Second-order bounds on the number of promoted electrons in cis-nitrous acid

cis-Nitrous acid, HONO, is a chain H–O–N–O′ with dihedral angle τ (0° is cis), with z pointing from O to N and H in the yz plane on the +y side. It has O–H = 0.99 Å, O–N = 1.37 Å, O′–N = 1.18 Å, ∠HON = 106°, ∠O′NO = 114° and τ = 0°. Ĥ is the Coulomb Hamiltonian of 14 electrons (10 more are frozen) in 10 orbitals: 6a′² 7a′² 8a′² 1a″² 9a′² 2a″² 10a′² of Hartree–Fock (RHF) in cc-pVDZ, and the lowest 3 of the 4 virtual combinations closest to the STO-3G space. Its rounded integrals define a finite-basis problem, not the continuum one. Energies are in Eh, with totals counted from E(RHF) = −204.660 Eh. The Fock levels are 6a′ −0.963 (36% on N), 7a′ −0.774 (51% on O′), 8a′ −0.743 (36% on O′), 1a″ −0.690 (38% on N), 9a′ −0.604 (51% on O), 2a″ −0.526 (63% on O), 10a′ −0.466 (52% on O′), 3a″ 0.151 (58% on N), 11a′ 0.451 (39% on N) and 12a′ 0.497 (42% on H). Percentages are uncertified weights of orbitals on atoms and, below, of vectors in excitations i → a of the RHF determinant (only the largest are listed).

ψ is the lowest of 2528 ¹A′ states (in Cs), and A is the number of promoted electrons, the total occupation of the orbitals that RHF leaves empty. Operators are projected on these states. Enclose ⟨A⟩ in ψ with a width quadratic in the error of the trial states φ: Ritz vectors in the Hartree–Fock determinant's Krylov spaces. A sharp floor under the second level may be used. Bounds are rounded outwards. Widths are taken from the printed bounds; other table entries, intermediate steps and diagnostics use unrounded values.

As exceptions, shares of the width and ratios quoted in the text come from the printed numbers. The bound s on the sine of φ's angle to ψ is rounded up.

The one-electron matrix of A has the rounded eigenvalues 0 (×7), 1 (×3). Filling the unrounded ones from either end with 7 pairs gives A₋ = 0 ≤ A ≤ A₊ = 6. The second ¹A′ level (65% 2a″ → 3a″), rounded down, is β = 0.204. A verified Cholesky factorization of Ĥ − β plus a rank-one term proves that only ψ lies below it (this step needs the whole matrix, and is not timed below). Let E and a be the means in φ, r = (Ĥ − E)φ, σ = ‖r‖ and f = (A − a)φ. By Temple and Eckart, the sine of φ's angle to ψ is at most s = σ/√(σ² + (β − E)²).

For x ⊥ φ, subtracting [Ĥ, |x⟩⟨φ| − |φ⟩⟨x|] from A leaves ⟨A⟩ unchanged since ψ is an eigenstate (the hypervirial theorem). In φ, the mean becomes a′ = a − 2⟨r, x⟩ and the spread ρ = ‖f − Kx‖, where K is Ĥ − E projected off φ. Splitting ψ along and across φ then puts ⟨A⟩ between a′ ∓ 2sρ + s²(A∓ − a′ ∓ 2σ‖x‖), and solving Kx ≈ f removes the term linear in s.

Krylov 8 has E = −0.1041 and σ = 0.01851, so s = 0.01851/√(0.01851² + 0.3081²) ≈ 0.0600. It has a = 0.1658, ‖f‖ = 0.5611 and ⟨r, f⟩ = 0.000198. On f, K has mean 1.2855 and root mean square 1.3875, so the best multiple is x = (1.2855/1.3875²) f = 0.668 f, with ρ = 0.5611×√(1 − (1.2855/1.3875)²) ≈ 0.211. With x minimizing ρ among m vectors f, Kf, …:
m | ms | ρ | ‖x‖ | a′ | 2sρ | lower | upper
0 | – | 0.561 | 0 | 0.1658 | 0.0673 | 0.09 | 0.26
1 | 48 | 0.211 | 0.375 | 0.1656 | 0.0253 | 0.139 | 0.212
2 | 100 | 0.144 | 0.446 | 0.1660 | 0.0172 | 0.148 | 0.205
4 | 170 | 0.0681 | 0.524 | 0.1657 | 0.00816 | 0.156 | 0.195
8 | 260 | 0.0172 | 0.581 | 0.1668 | 0.00206 | 0.164 | 0.190
16 | 390 | 0.000713 | 0.593 | 0.1674 | 8.55×10⁻⁵ | 0.166 | 0.189
32 | 570 | 5.44×10⁻⁷ | 0.593 | 0.1674 | 6.52×10⁻⁸ | 0.166 | 0.189

At m = 16 the bounds are 0.1674 − 8.55×10⁻⁵ − 0.00359×(0.167 + 0.022) and 0.1674 + 8.55×10⁻⁵ + 0.00359×(5.833 + 0.022). The two terms in ρ are then 0.74% of the width, against 79% at m = 0. The last x is 16% 2a″² → 3a″², 12% 2a″ 10a′ → 3a″ 11a′ and 11% 1a″ 2a″ → 3a″², and its largest contributions to a′ − a are −0.0015 (1a″ 2a″ → 3a″²), 0.0011 (1a″ → 3a″) and 0.00087 (2a″ → 3a″).

Diagonalization gives 0.167979, from which these errors are counted. Each row uses the first m within 15% of its best width (before clipping to A's range), and the last column divides its width by 0.168, the distance from RHF's 0 to the uncertified true 0.168 (A₋ or A₊ marks a bound no better than that):
φ | dimension | σ | s | error of a | of the last a′ | width at m = 0 | m used | lower | upper | relative width
RHF | 1 | 0.386 | 0.885 | −0.17 | −0.17 | 4.7 | 0 | A₋ | 4.7 | 28
Krylov 2 | 2 | 0.171 | 0.508 | −0.073 | −0.034 | 2.1 | 2 | A₋ | 1.8 | 11
Krylov 4 | 4 | 0.0677 | 0.217 | −0.016 | −0.0057 | 0.67 | 8 | 0.14 | 0.45 | 1.8
Krylov 6 | 6 | 0.0353 | 0.114 | −0.0055 | −0.0019 | 0.34 | 8 | 0.159 | 0.246 | 0.52
Krylov 8 | 8 | 0.0185 | 0.0600 | −0.0022 | −0.00057 | 0.17 | 16 | 0.166 | 0.189 | 0.14
Krylov 12 | 12 | 0.00460 | 0.0150 | −0.00020 | −3.1×10⁻⁵ | 0.036 | 16 | 0.1678 | 0.1693 | 0.0089
Krylov 16 | 16 | 0.000929 | 0.00302 | 5.6×10⁻⁶ | −8.3×10⁻⁷ | 0.0070 | 16 | 0.167972 | 0.168034 | 0.00037

For RHF the commutator gains less than 15%. From Krylov 2 to Krylov 16, s falls 170-fold, the plain width 300-fold and the corrected one 29000-fold. Every other configuration has A ≥ 1, so the RHF determinant has a weight of at least 0.831966 in ψ. The largest changes of occupation from RHF are 1a″ −0.043, 2a″ −0.048, 3a″ +0.100, 11a′ +0.038 and 12a′ +0.030 (uncertified).

Changing O′–N from 1.18 Å, with new orbitals, Krylov 16 gives:
O′–N | RHF | range | s | m | ρ | a′ | lower | upper
1.00 Å | 0 | [0, 6] | 0.0014 | 16 | 0.00028 | 0.130056 | 0.130055 | 0.130069
1.40 Å | 0 | [0, 6] | 0.0056 | 16 | 0.0011 | 0.22848 | 0.22845 | 0.22868
1.60 Å | 0 | [0, 6] | 0.031 | 16 | 0.0037 | 0.5004 | 0.4996 | 0.5058
1.90 Å | 0 | [0, 6] | 0.16 | 16 | 0.010 | 1.31 | 1.27 | 1.43

So ⟨A⟩ rises at each step from 1.00 Å to 1.90 Å.